Seven quantum particles joined as a network of 9 bonds: bounds from springs

Seven distinguishable particles of mass 1, except that numbers 1, 4 and 5 have mass 10, move in the one-dimensional continuum at zero total momentum. They are bonded along 12, 13, 23, 24, 25, 27, 34, 35, 36, and H = Σpᵢ²/2mᵢ + Σ_bonds v(r), with ħ = 1. Bound the ground-state energy E for v = ln r and v = r^(3/2).

Bounds are rounded outwards (lower ones down, upper ones up), and the constants in their formulas in the safe direction. Percentages come from the printed numbers.

If the kinetic energy is at least Σap², with each p conjugate to its bond, then E is at least the sum of the lowest levels e(a) of ap² + v. The naive split divides each particle's 1/2m equally among its bonds. Any springs kr²/2 on the bonds give a split that wastes nothing: if their ground state has ⟨r²⟩ = (1/2)D on a bond, then a = kD²/2 and p = Σₗ⟨rₗ·r⟩pₗ/⟨r²⟩ (optimized Hall–Post). In the tables D, a and e are rounded down in turn, and sums count each bond of a row. For k = 1 the normal modes' z = ω² solve (5z − 1)²(5z² − 26z + 17)(z² − 7z + 5) = 0, and are 0.200, 0.200, 0.767, 0.807, 4.43, 6.19, so Σω = ΣD ≈ 7.26.
bonds | naive a | D | a
12, 13, 24, 25, 34, 35 | 1/40 + 1/10 = 1/8 | 0.644690 | 0.207812
23 | 1/10 + 1/10 = 1/5 | 0.854555 | 0.365132
27, 36 | 1/10 + 1/2 = 3/5 | 1.270014 | 0.806467

For v = ln r, scaling gives e(a) ≥ −0.529838 + (ln a)/2. The best springs obey k ∝ 1/D, solved by iteration (0.05 s) and rounded.
bond | naive e | e at k = 1 | tuned k | D | a | e
12 (×6) | −1.5696 | −1.3154 | 1 | 0.6720 | 0.2257 | −1.2742
23 | −1.3346 | −1.0336 | 0.72 | 0.9290 | 0.3106 | −1.1145
27 (×2) | −0.7853 | −0.6374 | 0.31 | 2.1586 | 0.7222 | −0.6926
Summing over bonds gives E ≥ −12.3228 (naive), −10.2008 (k = 1) and −10.1449 (tuned k). Parabolas α + 8.88 kr²/2 that touch v lie above it, so envelope theory gives Σα + (1/2)Σω ≤ −12.9916 + 3.0197 × √8.88, and E ≤ −3.9930. A Gaussian with variances sD has ⟨H⟩ ≤ 0.75493/s + 4.5 ln s − 6.1763, so E ≤ −9.7097 at s = 0.168. Write it as exp(−ρ²/4s). Any function of this hyperradius ρ sees at most −0.50329∇² + 9 ln ρ − 13.447 in 6 dimensions, the operator that reproduces those terms, so E ≤ −9.8248.
Thus −10.1449 ≤ E ≤ −9.8248. Relative to ⟨T⟩ = 4.5, the three splits fall short by 56%, 8.4% and 7.1%, and the envelope misses by 130%. Tuning the springs closes 15% of the gap left at k = 1.

For v = r^(3/2), scaling gives e(a) ≥ 1.00118 a^(3/7). The best springs obey k ∝ 1/D^(1/4), solved by iteration (0.05 s) and rounded.
bond | naive e | e at k = 1 | tuned k | D | a | e
12 (×6) | 0.4106 | 0.510605 | 1 | 0.650439 | 0.211535 | 0.514505
23 | 0.5022 | 0.650115 | 0.93 | 0.870754 | 0.352568 | 0.640432
27 (×2) | 0.8043 | 0.913014 | 0.83 | 1.382563 | 0.793264 | 0.906578
Summing over bonds gives E ≥ 4.5744 (naive), 5.539773 (k = 1) and 5.540618 (tuned k). Parabolas α + 2.19 kr²/2 that touch v lie above it, so envelope theory gives Σα + (1/2)Σω ≤ 0.8629 + 3.5038 × √2.19, and E ≤ 6.0481. A Gaussian with variances sD has ⟨H⟩ ≤ 0.875937/s + 6.70582 s^(3/4), so E ≤ 5.5487 at s = 0.368. Functions of its hyperradius see at most −0.583958∇² + 1.80300 ρ^(3/2) in 6 dimensions, so E ≤ 5.5460.
Thus 5.540618 ≤ E ≤ 5.5460. Relative to the best upper bound, the three splits fall short by 18%, 0.11% and 0.097%, and the envelope misses by 9.1%. Tuning the springs closes 14% of the gap left at k = 1.